Weighted clusters for the spin-1/2 J–Q model on the maple-leaf lattice, J = (1, 0.2, 1), Q = 0.5

Spins 1/2 sit on the infinite maple-leaf lattice (3⁴.6). Its 2D cell has six sites (A1 to A6), and A4(0,−1) is A4 shifted by (0,−1) cells. Each cell's 15 bonds form three symmetry classes:
class 1, J₁ = 1: A1–A2, A1–A5, A2–A5, A3–A4, A3–A6, A4–A6 (making triangles)
class 2, J₂ = 0.2: A1–A4(0,−1), A2–A6, A3–A5(−1,0) (making dimers)
class 3, J₃ = 1: A1–A3(1,0), A1–A6(0,−1), A2–A3, A2–A4(0,−1), A4–A5(−1,0), A5–A6 (making hexagons)
H = Σ J Sᵢ·Sⱼ − Q Σ R counts each bond once, with Q = 0.5 and ħ = 1. Each cell has a term R on the rings A1–A2–A4(0,−1)–A6(0,−1), A1–A3(1,0)–A4(1,0)–A5 and A2–A3–A6–A5. On a ring 1–2–3–4, R = Π₁₂Π₃₄ + Π₁₄Π₂₃, with the singlet projector Πᵢⱼ = 1/4 − Sᵢ·Sⱼ. Bound the ground-state energy per site, e.

Bounds are rounded outwards (lower ones down, upper ones up). Unless stated otherwise, gaps and percentages come from the printed numbers.

Let c₁, c₂, c₃ be the means of ⟨S·S⟩ over each class and r that of ⟨R⟩ over the rings. Then e = c₁ + 0.1 c₂ + c₃ − 0.25 r. One bond has S·S = −3/4, 1/4 at total spin 0, 1, with levels −0.75, 0.25 in classes 1 and 3; −0.15, 0.05 in class 2. R lies between 0 and 3/2. Term by term, e ≥ −(5/2) × 0.75 − (1/2) × 0.15 = −1.9500.

Any state bounds e from above. These repeat a unit along the given cell vectors, perhaps with commuting or disjoint gates on top, so that interval arithmetic can evaluate them on the infinite lattice.
optimized unit | repeated by | e ≤
18 unentangled spins | (1,2) (1,−1) | −0.4609
one 16-site and one 8-site cluster | (2,0) (1,2) | −0.6401
one 12-site cluster joined by three 4-site gates | (1,2) (1,0) | −0.6904

For Anderson's cluster bound, spread one cell's total couplings, 6 for c₁, 0.6 for c₂, 6 for c₃ and −1.5 for r, over the matching terms in a cluster, to make an operator W. Averaged over its symmetry copies, ⟨W⟩ = 6e in the ground state, so e ≥ λ/6 for its lowest eigenvalue λ. The weights can be tuned, and other terms added with weights that cancel over equivalent places, since neither changes that average. These are five of 46 clusters tried with tuned weights, each the best trade-off of bound and simplicity in its size range, except III, picked as a weaker contrast:
I, A1 with its five neighbours: A1, A3(1,0), A5, A2, A4(0,−1), A6(0,−1)
II, a class-1 bond with five of its six neighbours and one further site: A1, A2, A4(0,−1), A5, A6(0,−1), A3(1,0), A3, A4(1,0)
III, a class-2 bond with four of its six neighbours and two further sites: A1, A4(0,−1), A2, A6(0,−1), A5, A3(0,−1), A6, A2(0,−1)
IV, A1 with its five neighbours and five further sites: A1, A3(1,0), A5, A2, A4(0,−1), A6(0,−1), A4(1,0), A6(1,0), A2(1,0), A6, A3
V, A1 with its five neighbours and seven further sites: A1, A3(1,0), A5, A2, A4(0,−1), A6(0,−1), A4(1,0), A6(1,0), A2(1,0), A3(0,−1), A6, A3, A5(0,−1)

The table has certified lower bounds on e, with the number of free weights in brackets. The gap is from a row's best bound to the best trial state's energy, relative to 0.6592, that state's depth below the infinite-temperature energy −0.03125.
cluster | sites | bonds by class | equal weights | tuned weights | added pair terms | added four-site terms | gap | seconds
I | 6 | 4+2+3 | −1.0269 | −0.8350 (6) | −0.8342 (7) | −0.8332 (10) | 22% | <0.1
II | 8 | 5+2+5 | −1.0004 | −0.8219 (10) | −0.8198 (19) | −0.8162 (109) | 19% | 0.3
III | 8 | 6+3+4 | −1.1761 | −1.1243 (4) | −1.1241 (5) | −1.1238 (8) | 66% | 0.2
IV | 11 | 8+4+7 | −0.8898 | −0.8034 (18) | −0.7972 (38) | not run | 16% | 0.8
V | 13 | 10+4+8 | −0.8491 | −0.7791 (21) | −0.7712 (57) | not run | 12% | 8
On V, tuned weights close 44% of the gap from −0.8491 and added pair terms 5.0%. The 6 sites of I beat the 8 of III by 0.2906.

Number the sites of II from 1 to 8. Each row's terms share its weight evenly.
for | terms | equal weight | mean in a ground state of that W | tuned weight
c₁ | 1–2 | 1.2 | −0.233 | 2.68
c₁ | 1–4 | 1.2 | −0.380 | 2.3
c₁ | 2–4 | 1.2 | 0.069 | 1.73
c₁ | 3–5 | 1.2 | −0.610 | −0.41
c₁ | 6–8 | 1.2 | −0.429 | −0.3
c₂ | 1–3 | 0.3 | 0.147 | 0.25
c₂ | 4–6 | 0.3 | 0.241 | 0.35
c₃ | 1–5 | 1.2 | −0.235 | 2.2
c₃ | 1–6 | 1.2 | −0.458 | 2.45
c₃ | 2–3 | 1.2 | −0.350 | 0.57
c₃ | 2–7 | 1.2 | −0.562 | 1.32
c₃ | 4–8 | 1.2 | −0.560 | −0.54
r | 1–2–3–5 | −0.75 | 0.843 | −0.87
r | 1–6–8–4 | −0.75 | 1.318 | −0.63
Equal weights let c₁ be −0.610 on 3–5 but 0.069 on the equivalent 2–4. Tuning gives these two terms the weights −0.41 and 1.7, and both means become −0.189 in a mixture of the tuned W's lowest states. For total Sᶻ = 0, 1, 2, 3, 4, W's lowest levels are −4.9324, −4.9324, −4.9115, −3.0537, 3.1500. With these rounded weights, interval Cholesky factorization proves W ≥ −4.9325, so e ≥ −0.8221. The table's −0.8219 comes from a separate certificate, with the weights tuned to seven decimals.

That optimum still tells apart operators that the lattice makes equivalent. Added terms equalize the sets (a), (b) and (c) in turn, each the best of up to four tried, using three of the nine further free weights.
set | added terms | mean just before its turn | weight
(a) | S·S on 2–6 | 0.126 | −0.404
(a) | S·S on 3–4 | 0.140 | 0.404
(b) | S·S on 3–7 | 0.243 | 0.916
(b) | S·S on 5–6 | 0.235 | −0.916
(c) | S·S on 3–8 | −0.131 | 0.059
(c) | S·S on 6–7 | −0.226 | −0.059
The 14 earlier weights are now 2.697, 1.764, 2.197, −0.431, −0.227, 0.491, 0.109, 1.507, 1.709, 1.324, 2.011, −0.551, −0.875, −0.625. With this rounding, W ≥ −4.9222, so e ≥ −0.8204, a gain of 0.0017. With unrounded weights, the three steps bring 22%, 45% and 34% of the gain (101% in all, owing to rounding). The table's −0.8198 comes from a separate certificate, with all 19 free weights tuned to seven decimals.

The best lower bound is the table's entry for V with added pair terms, whose certificate isn't printed. So −0.7712 ≤ e ≤ −0.6904, which is 0.2295 to 0.3103 below the unentangled state's −0.4609. Diagonalizing 18 sites with periods (1,2) (1,−1) gives an uncertified −0.7602.
uncertified mean | optimum of cluster V | best trial state | difference × coefficient in e
c₁ | −0.1825 | −0.1555 | 0.0270
c₂ | 0.1007 | 0.0875 | −0.0013
c₃ | −0.4018 | −0.3748 | 0.0270
r | 0.7879 | 0.6756 | 0.0281
The last column adds up to 0.0808, which is cluster V's gap.

Retuning cluster V, without added terms, at other values of Q gives these bounds, beside its uncertified means:
Q | e ≥ | c₁ | c₂ | c₃ | r
−0.1 | −0.5487 | −0.18 | 0.10 | −0.41 | 0.73
0.1 | −0.6236 | −0.18 | 0.10 | −0.41 | 0.76
0.3 | −0.7006 | −0.18 | 0.10 | −0.41 | 0.78
0.7 | −0.8584 | −0.18 | 0.10 | −0.41 | 0.80
0.9 | −0.9382 | −0.18 | 0.10 | −0.41 | 0.80
1.3 | −1.0988 | −0.18 | 0.10 | −0.40 | 0.81
Used as a trial state at another Q, the original ground state has energy e + (−0.5 r)(Q − 0.5), which can't be below that row's bound. Since e ≤ −0.6904, Q = 1.3 gives r ≤ (−1.0988 + 0.6904)/(−0.4) ≤ 1.021 and Q = −0.1 gives r ≥ (−0.5487 + 0.6904)/0.3 ≥ 0.472.